Six electrons in a three-dimensional parabolic dot

N = 6 electrons have H = Σ½(pᵢ² + rᵢ²) + ΣV(rᵢⱼ) on ℝ³, in oscillator units, with V = 2/r for each of 15 pair distances r. This is Hooke's atom with ω = 1/4 in atomic units. E is the ground-state energy.

Bounds are rounded outwards (lower ones down, upper ones up), and the constants in the tangent and Onsager bounds in the safe direction. Gaps come from the printed numbers.

Filling shells gives 2 × 1.5 + 4 × 2.5 = 13 for V = 0, of which 11.5 is internal. Keeping fractions x of the internal kinetic energy and y of the trap leaves 11.5√(xy).

Tangent: convexity in r² gives 1/r ≥ 3/(2 × 2.7) − r²/(2 × 2.7³). Over 15 pairs that uses 6 × 2/2.7³ ≤ 0.60967 of the trap, so E ≥ 1.5 + 11.5√0.39033 + 45/2.7, at least 25.35.

Pairs: give them 0.7 of the kinetic energy and 0.89 of the trap, as 1.4p²/6 + 0.89r²/12 + 2/r each. Its levels are certified to be at least 1.4970 if even and 1.5804 if odd, and the Young diagram [2³] allows the most even pairs, (15 − 3)/2 = 6. So E ≥ 1.5 + 11.5√(0.3 × 0.11) + 6 × 1.4970 + 9 × 1.5804 ≥ 26.79. Giving them everything, as Hall and Post do, yields 26.82, which is better.

Onsager: centre a countercharge 6 on the centre of mass, ρ = 0, filling a ball of radius 2.7. Its potential is at least 9(1 − ρ²/21.87)/2.7, and its self-energy is 21.6/2.7. Spreading each electron in a ball of radius 2.7/∛6 costs at most 0.9∛6/2.7. As field energy is positive, ΣV + 0.60967 × ½Σρᵢ² ≥ 2 × (12.000 − 3.635) up to rounding, so E ≥ 1.5 + 11.5√0.39033 + 16.730, at least 25.41.

From above, average the C(6, 4) determinants of least quanta at internal frequency Ω. By relative quanta q, with 1/r in units of √(Ω/2π):
q | pairs | ⟨1/r⟩ | product
0 | 21/5 | 2 | 8.400
1 | 48/5 | 4/3 | 12.800
2 | 6/5 | 7/6 | 1.400
The sum is 22.600, so the energy is 1.5 + 5.75(Ω + 1/Ω) + 18.032√Ω, and Ω = 0.57 gives E ≤ 28.48.

Relative to the shift 28.48 − 13, the gaps are 20% for the tangent, 11% for pairs and 20% for Onsager, so 26.82 ≤ E ≤ 28.48.

For other N:
N | free | tangent point | tangent bound | radius | Onsager | Ω | upper
3 | 5.5 | 2.35 | 8.26 | 2.4 | 8.01 | 0.67 | 9.10
5 | 10.5 | 2.6 | 18.94 | 2.6 | 18.79 | 0.6 | 21.16
7 | 15.5 | 2.8 | 32.42 | 2.8 | 32.81 | 0.54 | 36.62
12 | 32 | 3.25 | 79.15 | 3.2 | 82.82 | 0.47 | 90.65